Bounds from closed walks for the Hubbard model on a chain with four-rings and six sites per cell at n = 1

Spin-½ electrons move on an infinite one-dimensional lattice with sites A, B, C, D, E and F in each cell. Each cell's bonds, with the far end's cell offset in brackets, are of three types:
  α: A–B, A–D, B–F, D–F
  β: A–C, E–F
  γ: C–E(1)
Coordination numbers are 3 for A and F, and 2 for B, C, D and E.

  H = −Σ_bonds t T_ij + Σ_sites U d_i,

with T_ij = Σ_σ (c†_iσ c_jσ + h.c.), n_i = n_i↑ + n_i↓ and d_i = n_i↑ n_i↓. Here t = 1 and U = 6. There is n = 1 electron per site, and e is the ground-state energy per site. What do closed walks prove about e and ⟨d⟩?

Bounds are rounded outwards (lower ones down, upper ones up), and quadrature weights so that they add up to 1. Gaps come from the printed bounds, as does the percentage after “at least”, which is rounded down.

The Langer–Mattis bound. The lattice is bipartite, so averaging over particle–hole conjugation makes every ⟨n_iσ⟩ = ½. Then b_iσ = (2n_i,−σ − 1)c_iσ has {b, b†} = 1 and ⟨{c, b†}⟩ = 0, so c and b obey Pauli's principle as two orbitals would. Since d = (c†b + b†c)/4 + n_σ/2, H is quadratic in them apart from U/4 per site, and a level ε of the hopping matrix gives the block [[ε, 0.75], [0.75, 0]] for each spin. Filling the negative levels gives
  e ≥ 1.5 − avg √(ε² + 2.25),
where avg is the mean over that matrix's spectrum. The Fermi sea in a staggered magnetic field ±Δ has ⟨d_i⟩ = ¼ − m_i², m_i being its staggered shift of ⟨n_i↑⟩. With |U|m² ≥ 2Δm − Δ²/|U|,
  e ≤ 1.5 + Δ²/6 − avg √(ε² + Δ²).

At wave number k the levels solve ε⁶ − 7ε⁴ + 9ε² + (4 cos k)ε = 0. Let w count the walks of j steps to each site. Then Σw², averaged over the start, is M_2j = avg ε^2j.
  From A (and likewise F), by j:
    1: 1 on B, C, D. Σw² = 3.
    2: 3 on A; 2 on F; 1 on E(1). Σw² = 14.
    3: 5 on B, D; 4 on C; 2 on E; 1 on F(1). Σw² = 71.
    4: 14 on A; 12 on F; 5 on E(1); 2 on C(−1); 1 on B(1), D(1). Σw² = 371.
    5: 26 on B, D; 19 on C; 14 on E; 7 on F(1); 2 on A(−1), A(1). Σw² = 1966.
    6: 71 on A; 66 on F; 26 on E(1); 16 on C(−1); 9 on B(1), D(1); 2 on B(−1), D(−1), C(1). Σw² = 10503.
  From B (and likewise D), by j:
    1: 1 on A, F. Σw² = 2.
    2: 2 on B, D; 1 on C, E. Σw² = 10.
    3: 5 on A, F; 1 on C(−1), E(1). Σw² = 52.
    4: 10 on B, D; 6 on C, E; 1 on A(−1), F(1). Σw² = 274.
    5: 26 on A, F; 7 on C(−1), E(1); 1 on B(−1), D(−1), B(1), D(1). Σw² = 1454.
    6: 52 on B, D; 33 on C, E; 9 on A(−1), F(1); 2 on F(−1), A(1). Σw² = 7756.
  From C (and likewise E), by j:
    1: 1 on A, E(1). Σw² = 2.
    2: 2 on C; 1 on B, D, F(1). Σw² = 7.
    3: 4 on A; 3 on E(1); 2 on F; 1 on B(1), D(1). Σw² = 31.
    4: 7 on C; 6 on B, D; 5 on F(1); 2 on E, A(1). Σw² = 154.
    5: 19 on A; 14 on F; 12 on E(1); 7 on B(1), D(1); 2 on C(−1), C(1). Σw² = 807.
    6: 33 on B, D; 31 on C; 26 on F(1); 16 on E, A(1); 2 on A(−1), E(2). Σw² = 4335.
So M_2 = (2 × 3 + 2 × 2 + 2 × 2)/6 = 7/3, M_4 = (2 × 14 + 2 × 10 + 2 × 7)/6 = 31/3, M_6 = (2 × 71 + 2 × 52 + 2 × 31)/6 = 154/3, M_8 = (2 × 371 + 2 × 274 + 2 × 154)/6 = 799/3, M_10 = 1409 and M_12 = 22594/3.

In x = ε², the square root has negative even derivatives and positive odd ones. So Gauss's quadrature overestimates its mean, and Radau's, with an extra node at x = 0, underestimates it.
  One Gauss node, at M_2: e ≥ 1.5 − √(7/3 + 2.25) ≥ −0.6409.
  One Radau node, at M_4/M_2 = 31/7 with weight M_2²/M_4 = 49/93, and Δ = 2.7: 1.5 + 1.215 − (44/93) × 2.7 − (49/93)√(31/7 + 7.29) gives e ≤ −0.3660.
More nodes are zeros of the orthogonal polynomials P_(j+1) = εP_j − a_j P_(j−1), with a_j = 7/3, 44/21, 351/308, 63/44, 880/1053, 10342/5265. Each sum is of weight × square root, and its bound is certified from unrounded values.
  Gauss, to M_6: 44x² − 245x + 117 = 0 at 0.52753 and 5.04065; 0.59988 × 1.66659 + 0.40012 × 2.70012 ≈ 2.08013, so e ≥ −0.5802.
  Radau, to M_8, Δ = 2.7: x² − 7x + 9 = 0 at 1.69722 and 5.30278; 0.33333 × 2.70000 + 0.33334 × 2.99787 + 0.33333 × 3.54863 ≈ 3.08217, so e ≤ −0.3671.
  Gauss, to M_10: 1053x³ − 8251x² + 14377x − 2340 = 0 at 0.18116, 2.28411 and 5.37044; 0.43430 × 1.55922 + 0.25383 × 2.12934 + 0.31187 × 2.76051 ≈ 2.07858, so e ≥ −0.5786.
  Radau, to M_12, Δ = 2.7: 585x³ − 5733x² + 16031x − 11642 = 0 at 1.13063, 3.24477 and 5.42460; 0.29611 × 2.70000 + 0.27477 × 2.90183 + 0.13998 × 3.24573 + 0.28914 × 3.56575 ≈ 3.08217, so e ≤ −0.3671.
Walks of 16, 24 or 32 steps give −0.5786 ≤ e ≤ −0.3671, in <0.1 s. By Radau's rule the lower formula is at most −0.5785.

Anderson's bound instead spreads one cell of H − μN over equivalent terms of an operator h on the sites A0 B0 C0 D0 F0 E1, numbered from 1, and takes its lowest level over all particle numbers. Sites are named by position, so B1 is site B of cell 1. The best weights, at μ = 3, round to
  h = −2.93(T_12 + T_14)/2 − 1.07(T_25 + T_45)/2 − 2 T_13 − T_36 + 12.33 d_1 − 0.33 d_5 + 12(d_2 + d_4)/2 + 12.29 d_3 − 0.29 d_6 − 6.16 n_1 + 0.16 n_5 − 6(n_2 + n_4)/2 − 6.15 n_3 + 0.15 n_6.
With 0, 1, 2, … electrons the lowest levels are about 0.00, −8.63, −14.83, −18.15, −20.61, −20.870, −20.872, −20.873, −20.61, −18.15, −14.83, −8.63, 0.00. The proved minimum gives e ≥ [−20.8729 + 3 × 6]/6 ≥ −0.4789. A separate certificate, not shown, has less rounded coefficients, and its own minimum over all particle numbers gives −0.4786.
Below, U varies, and the best bounds' gap is relative to |upper bound|.
U | Langer–Mattis | cluster | upper bound | gap
1.5 | −0.9892 | −0.9906 | −0.8971 | 10%
3 | −0.8108 | −0.7601 | −0.6352 | 20%
6 | −0.5786 | −0.4786 | −0.3671 | 30%
12 | −0.3509 | −0.2597 | −0.1916 | 36%
24 | −0.1889 | −0.1332 | −0.0968 | 38%
The cluster is better at U = 3, 6, 12 and 24. At large U the two formulas tend to −(14/3)/|U| and −(7/3)/|U|.

At U = 6, a matrix-product state of bond dimension 100 improves the upper bound to −0.4508, so at least 39% of the gap between the two 32-step bounds lies on the upper side. Thus −0.4786 ≤ e ≤ −0.4508. The lower bound comes from the separate certificate for the cluster. Since e is concave in U with slope ⟨d⟩, the chord to U = 12 gives ⟨d⟩ ≥ (−0.2597 + 0.4508)/6 ≥ 0.031, and that to U = 3 gives ⟨d⟩ ≤ (−0.4508 + 0.7601)/3 ≤ 0.104. Uncertified, the lower formula's slope is 0.058, and the best trial state has 0.058.